The vertical singlet–triplet gap of AlSi⁺, by partitioning

AlSi⁺ has a bond of 2.82 Å, with z pointing from Al to Si. Ĥ is the Coulomb Hamiltonian of 6 electrons (20 more are frozen) in 8 orbitals: 7σ² 8σ² 9σ¹ 3π¹ of Hartree–Fock (ROHF) in cc-pVTZ, and the 4 virtual combinations closest to the STO-3G space. Its rounded integrals define a finite-basis problem, not the continuum one. Energies are in mEh, with totals counted from E(ROHF) = −530.544 Eh. The spin-averaged Fock levels are 7σ −777 (86% on Si), 8σ −598 (83% on Al), 9σ −335 (71% on Si), 3π −315/−86, 4π 30/32 and 10σ 114 (72% on Al). Percentages are uncertified weights of orbitals on atoms and, below, of vectors in excitations i → a of the ROHF determinant (only the largest are listed). The active orbitals are then relaxed to minimize the mean energy of the two states below (CASSCF), and keep their names.

Bound G = E(triplet) − E(singlet) between the lowest states of each spin in these orbitals (labels in C₂v), from growing sets of perturbatively selected configurations. Bounds are rounded outwards. Widths are taken from the printed bounds; other table entries, intermediate steps and diagnostics use unrounded values.

As an exception, the bounds on G come from the printed bounds on the two energies. The Ritz bound U is rounded up.

Each set starts from the heaviest configuration in its spin's lowest state, as found by an untimed diagonalization. The kept configurations give a Ritz bound U, with residual r. Replacing Ĥ's block among the others by anything smaller gives a lower bound, as a small Schur complement. Two choices are a flat floor q, and a scaled diagonal U + κ(D − U), with D each configuration's mean energy. The best q and κ are found from that whole block, and proved by Cholesky factorizations. For small r, the scaled bound is usually about U − e₂/κ, where e₂ = Σr²/(D − U) is the second-order correction.

The singlet (288 ¹B₂ states) starts from ROHF's occupations. Its largest second-order terms are 19.5 (7σ → 10σ), 17.9 (8σ² → 4π²) and 6.93 (8σ → 10σ). With a residual norm of 215.15 and q = 150, the flat bound is 90.61 − √(59.39² + 215.15²) ≈ −132.6.
kept | ms | U | ‖r‖ | q | flat bound | e₂ | κ | scaled bound | state that limits κ
1 | 32 | 31.3 | 215 | 150 | −132.6 | 70.2 | 0.33 | −99.8 | 43% 8σ 9σ → 3π 4π
4 | 29 | 5.6 | 171 | 156 | −107.3 | 40.3 | 0.37 | −76.8 | 40% 8σ 9σ → 3π 4π
14 | 32 | −18.0 | 122 | 159 | −86.3 | 16.7 | 0.42 | −55.6 | 36% 3π → 4π
31 | 30 | −28.9 | 87.4 | 171 | −72.0 | 7.21 | 0.46 | −45.9 | 46% 3π → 4π
69 | 34 | −36.3 | 41.7 | 206 | −44.9 | 1.39 | 0.50 | −39.4 | 32% 7σ 8σ → 4π²
130 | 59 | −37.48 | 20.1 | 219 | −39.50 | 0.274 | 0.52 | −38.06 | 38% 7σ 8σ → 4π²
With 69 kept, the scaled bound is 1.6 under the uncertified −37.771, and the flat one 7.1. Plain U − e₂ is no bound: with 4 kept it gives −34.7, above that −37.771.

The triplet (384 ³B₂ states) starts from ROHF's occupations. Its largest second-order terms are 17.9 (8σ² → 4π²), 7.23 (7σ → 10σ) and 6.81 (7σ² → 3π²). With a residual norm of 185.92 and q = 78, the flat bound is 40.22 − √(37.78² + 185.92²) > −149.6.
kept | ms | U | ‖r‖ | q | flat bound | e₂ | κ | scaled bound | state that limits κ
1 | 45 | 2.5 | 186 | 78 | −149.6 | 54.3 | 0.27 | −115.1 | 38% 3π → 4π
6 | 46 | −21.6 | 152 | 80 | −133.8 | 32.3 | 0.33 | −96.2 | 39% 3π → 4π
19 | 52 | −34.0 | 118 | 81 | −116.2 | 18.4 | 0.35 | −81.5 | 39% 3π → 4π
38 | 57 | −44.6 | 90.8 | 137 | −89.5 | 8.24 | 0.49 | −62.2 | 45% 3π → 4π
84 | 62 | −53.3 | 39.2 | 173 | −62.5 | 1.26 | 0.52 | −56.2 | 33% 8σ 9σ → 4π²
173 | 87 | −54.55 | 17.7 | 324 | −55.48 | 0.226 | 0.54 | −55.00 | 26% 8σ 9σ → 4π²
With 84 kept, the scaled bound is 1.4 under the uncertified −54.795, and the flat one 7.7. Plain U − e₂ is no bound: with 1 kept it gives −51.8, above that −54.795. Ignoring the signs outside the kept 84, as Gershgorin's discs do, would cut κ from 0.52 to −0.16.

Factorizations show that no other symmetry of either spin in this space falls below its bound. Row by row, with the better lower bound, G lies in [−146.4, 102.3], [−101.8, 55.2], [−63.5, 21.6], [−33.3, 1.3], [−19.9, −13.9] and [−17.52, −16.49]. The last is [−0.477, −0.448] eV, with a width of 6.1% of the uncertified |G| = 17.02 mEh. In this space the triplet is lower, as row 5 is the first to show.

Varying Al–Si, with new orbitals and about 45% kept:
Al–Si | singlet | energy | triplet | energy | G
2.50 Å | ¹B₂, 88% ROHF's occupations | [−31.46, −30.56] | ³B₂, 90% ROHF's occupations | [−47.9, −46.8] | [−17.34, −15.34]
2.82 Å | ¹B₂, 90% ROHF's occupations | [−38.06, −37.48] | ³B₂, 90% ROHF's occupations | [−55.00, −54.55] | [−17.52, −16.49]
3.30 Å | ¹A₁, 87% 3π → 9σ | [−37.16, −36.89] | ³B₂, 91% ROHF's occupations | [−51.83, −51.63] | [−14.94, −14.47]
3.80 Å | ¹A₁, 87% 3π → 9σ | [−26.743, −26.656] | ³B₂, 92% ROHF's occupations | [−46.316, −46.265] | [−19.660, −19.522]
4.50 Å | ¹A₁, 85% 3π → 9σ | [−14.025, −13.990] | ³B₂, 92% ROHF's occupations | [−39.866, −39.859] | [−25.876, −25.834]

So G is higher at 3.30 Å than at any other value shown.